Three-spin clusters in a Heisenberg magnet on an infinite chain of period four

Site i has spin sᵢ and spin vector Sᵢ (ħ = 1). H is the sum of h over all shifts of the site numbers by multiples of 4. Enclose the ground-state energy per cell, e₀, for
  (a) h = 6S₁·S₂ + S₂·S₃ + S₃·S₄ + S₄·S₅, with all spins 1/2
  (b) h = 2S₁·S₂ + 4S₂·S₃ + 4S₃·S₄ + S₄·S₅, with all spins 1/2
  (c) h = S₁·S₂ + S₂·S₃ + S₃·S₄ + 2S₄·S₅, with all spins 1/2
  (d) h = 4S₁·S₂ + 2S₂·S₃ + 3S₃·S₄ + 2S₄·S₅, with all spins 1/2

Bounds are rounded outwards (lower ones down, upper ones up). Percentages come from the rounded numbers as printed.

(a) Giving each term its own lowest eigenvalue, e₀ ≥ −27/4. On the doublets of three spins ½, the swaps 2Sᵢ·Sⱼ + ½ act as reflections in mirrors 60° apart. So a cluster with couplings u, v, w has the levels −(u + v + w)/4 ± R/2, with R² = u² + v² + w² − uv − uw − vw, and a quartet at (u + v + w)/4. Translates of a term count as the same term. Split h into these parts:
  2S₁·S₂ + (2/3)S₂·S₃ has R² = 4 + 4/9 − 4/3 = 28/9, minimum −2/3 − √7/3
  (1/3)S₂·S₃ + S₃·S₄ has R² = 1/9 + 1 − 1/3 = 7/9, minimum −1/3 − √7/6
  S₄·S₅ + 4S₅·S₆ has R² = 1 + 16 − 4 = 13, minimum −5/4 − √13/2
The shared terms add up: 2 + 4 = 6 for S₁·S₂; 2/3 + 1/3 = 1 for S₂·S₃. So e₀ ≥ −9/4 − √7/2 − √13/2 ≥ −5.3757.

For an upper bound, take the state, repeated every four sites, with
  the singlets S₁·S₂ = S₃·S₄ = −3/4
A bond between separate factors of the state gives ⟨Sᵢᶻ⟩⟨Sⱼᶻ⟩. This gives ⟨h⟩ = 6·(−3/4) − 3/4 = −21/4 = −5.25.

Hence −5.3757 ≤ e₀ ≤ −5.25, a gap of 2.4% of the trial energy's depth below the spectrum's mean (at 0). A ring of 12 sites gives −5.308 (uncertified).

(b) Term by term, e₀ ≥ −33/4. Split h into these parts:
  2S₁·S₂ + 2S₂·S₃ has R² = 4 + 4 − 4 = 4, minimum −2
  2S₂·S₃ + (8/3)S₃·S₄ has R² = 4 + 64/9 − 16/3 = 52/9, minimum −7/6 − √13/3
  (4/3)S₃·S₄ + S₄·S₅ has R² = 16/9 + 1 − 4/3 = 13/9, minimum −7/12 − √13/6
Here 2 + 2 = 4 for S₂·S₃; 8/3 + 4/3 = 4 for S₃·S₄. So e₀ ≥ −15/4 − √13/2 ≥ −5.5528.

For an upper bound, take the state, repeated every four sites, with
  S₁ + S₃ (spin 1) and S₂ + S₄ (spin 1) coupled to spin 0, with scalar product −2
In a group of sites at its largest spin p, Sᵢ acts as sᵢ/p times the group's spin, and an inner bond gives sᵢsⱼ. This gives ⟨h⟩ = 2·(−1/2) + 4·(−1/2) + 4·(−1/2) = −5.

Hence −5.5528 ≤ e₀ ≤ −5, a gap of 11% of the trial energy's depth below the spectrum's mean (at 0). A ring of 12 sites gives −5.203.

(c) Term by term, e₀ ≥ −15/4. Split h into these parts:
  S₂·S₃ + (2/3)S₃·S₄ has R² = 1 + 4/9 − 2/3 = 7/9, minimum −5/12 − √7/6
  (1/3)S₃·S₄ + (1/2)S₄·S₅ has R² = 1/9 + 1/4 − 1/6 = 7/36, minimum −5/24 − √7/12
  (3/2)S₄·S₅ + S₅·S₆ has R² = 9/4 + 1 − 3/2 = 7/4, minimum −5/8 − √7/4
Here 2/3 + 1/3 = 1 for S₃·S₄; 1/2 + 3/2 = 2 for S₄·S₅. So e₀ ≥ −5/4 − √7/2 ≥ −2.5729.

For an upper bound, take the state, repeated every four sites, with
  the singlets S₂·S₃ = S₄·S₅ = −3/4
This gives ⟨h⟩ = −3/4 + 2·(−3/4) = −9/4 = −2.25.

Hence −2.5729 ≤ e₀ ≤ −2.25, a gap of 14% of the trial energy's depth below the spectrum's mean (at 0). A ring of 12 sites gives −2.405.

(d) Term by term, e₀ ≥ −33/4. Split h into these parts:
  4S₁·S₂ + 2S₂·S₃ has R² = 16 + 4 − 8 = 12, minimum −3/2 − √3
  3S₃·S₄ + 2S₄·S₅ has R² = 9 + 4 − 6 = 7, minimum −5/4 − √7/2
So e₀ ≥ −11/4 − √3 − √7/2 ≥ −5.8050.

For an upper bound, take the state, repeated every four sites, with
  the singlets S₁·S₂ = S₃·S₄ = −3/4
This gives ⟨h⟩ = 4·(−3/4) + 3·(−3/4) = −21/4 = −5.25.

Hence −5.8050 ≤ e₀ ≤ −5.25, a gap of 11% of the trial energy's depth below the spectrum's mean (at 0). A ring of 12 sites gives −5.503.